Enclosing the natural occupation numbers of [CH₂CHCHOH]⁺

C₃H₅O⁺ is the planar all-trans zigzag CH₂–CH–CH–OH, numbered 1 to 4 in that order. Its chain bonds lie in the yz plane at ±30° to +y, with the even atoms towards +z, and all its angles are 120°, with the zigzag continued by the H on O4. It has C1–C2 = 1.36, C2–C3 = 1.41, C3–O4 = 1.27, C–H = 1.09 and O–H = 0.97 Å. Ĥ is the Coulomb Hamiltonian of 4 π electrons (26 more are frozen) in 4 orbitals: π₁² π₂² of Hartree–Fock (RHF) in cc-pVDZ, and the 2 virtual π combinations closest to the STO-3G space. Its rounded integrals define a finite-basis problem, not the continuum one. Energies are in mEh, with totals counted from E(RHF) = −191.107 Eh. The Fock levels are π₁ −845 (74% on O4), π₂ −615 (52% on C2), π₃ −107 (48% on C3) and π₄ 122 (44% on C2). Percentages are uncertified weights of orbitals on atoms and, below, of vectors in excitations i → a of the RHF determinant (only the largest are listed).

ψ is the lowest of 20 ¹A′ states (in Cs), and n₁ ≥ … ≥ n₄ are the eigenvalues of its spin-summed one-electron density matrix. Given sharp floors L under its energy and β under the next level, bound them from the energies E and occupations of trial states φ: the normalized Møller–Plesset wavefunctions through a given order. Bounds are rounded outwards. Widths are taken from the printed bounds; other table entries, intermediate steps and diagnostics use unrounded values.

As an exception, sums of occupations come from their rounded bounds. The margin (±) from Weyl's inequality is rounded up.

The second ¹A′ level (88% π₂ → π₃), rounded down, is β = 250. A verified Cholesky factorization of Ĥ − β plus a rank-one term proves that only ψ lies below it (this step needs the whole matrix, and is not timed below). A converged Temple bound gives L ≈ −29.9574. By Eckart, the angle between φ and ψ has sin²θ ≤ (E − L)/(β − L). Half of any orbital's occupation is a probability, sin²α, and no measurement separates two states by more than their angle, so α moves by at most θ. By min–max this holds for each n_k.

Order 2 lies 1.2294 above L, so θ ≤ arcsin √(1.2294/279.957) ≈ 0.06632. Its n₃ = 0.0360 has α = 0.1346, so ψ's lies between 2 sin²(0.1346 − θ) and 2 sin²(0.1346 + θ), in [0.009, 0.080]. Its n₂ = 1.9607 has α = 1.4301, so ψ's lies between 2 sin²(1.4301 − θ) and 2 sin²(1.4301 + θ), in [1.915, 1.989]. Weyl's inequality with the trace distance gives only n₃ = 0.0360 ± 0.133, which does not even prove it positive. The last column divides by the uncertified true n₃ = 0.0542.
φ | dimension | ms to find φ | E − L | θ ≤ | true θ (uncertified) | n₂ of φ | of ψ | n₃ of φ | of ψ | width/n₃
RHF | 1 | <0.1 | 30.0 | 0.334 | 0.20 | 2 | [1.785, 2] | 0 | [0, 0.215] | 4.0
order 1 | 15 | 0.3 | 4.84 | 0.132 | 0.098 | 1.9779 | [1.889, 2] | 0.0200 | [0, 0.106] | 2.0
order 2 | 20 | 0.4 | 1.23 | 0.0664 | 0.054 | 1.9607 | [1.915, 1.989] | 0.0360 | [0.009, 0.080] | 1.3
order 3 | 20 | 0.4 | 0.350 | 0.0354 | 0.030 | 1.9523 | [1.928, 1.972] | 0.0448 | [0.026, 0.069] | 0.79
order 4 | 20 | 0.5 | 0.102 | 0.0191 | 0.016 | 1.9483 | [1.935, 1.960] | 0.0494 | [0.038, 0.062] | 0.44
order 6 | 20 | 0.6 | 0.00816 | 0.00540 | 0.0044 | 1.9453 | [1.9416, 1.9488] | 0.0530 | [0.0496, 0.0566] | 0.13
order 8 | 20 | 0.7 | 0.000556 | 0.00141 | 0.0011 | 1.9445 | [1.9435, 1.9455] | 0.0540 | [0.0530, 0.0549] | 0.035

With order 8's θ ≤ 0.00141:
occupation | φ's natural orbital | in φ | α | in ψ
n₁ | 98% π₁ | 1.9838 | 1.4806 | [1.9832, 1.9843]
n₂ | 98% π₂ | 1.9445 | 1.4035 | [1.9435, 1.9455]
n₃ | 73% π₃ | 0.0540 | 0.1650 | [0.0530, 0.0549]
n₄ | 73% π₄ | 0.0177 | 0.0943 | [0.0172, 0.0183]

The weak occupations, from n₃ on, add up to [0.0702, 0.0732], while 4 less the others gives [0.0702, 0.0733]. Between 0.02 and 1.98, a common rule for choosing active orbitals, lie n₂ to n₃, and provably no others. Lowering L by 0.1 would widen n₃ to [0.042, 0.067], by 1 to [0.022, 0.100] and by 10 to [0, 0.238].

Varying C1–C2, with new orbitals, order 8 gives:
C1–C2 | E − L | β − L | θ ≤ | n₂ of φ | of ψ | n₃ of φ | of ψ
1.20 Å | 0.000279 | 314 | 0.000943 | 1.9582 (π₂) | [1.9577, 1.9588] | 0.0430 (π₃) | [0.0424, 0.0436]
1.36 Å | 0.000556 | 280 | 0.00141 | 1.9445 (π₂) | [1.9435, 1.9455] | 0.0540 (π₃) | [0.0530, 0.0549]
1.50 Å | 0.00114 | 248 | 0.00215 | 1.9366 (π₂) | [1.9351, 1.9382] | 0.0586 (π₃) | [0.0571, 0.0601]
1.60 Å | 0.00184 | 222 | 0.00288 | 1.9361 (π₂) | [1.9340, 1.9382] | 0.0559 (π₃) | [0.0540, 0.0579]

So n₃ rises at each step up to 1.50 Å.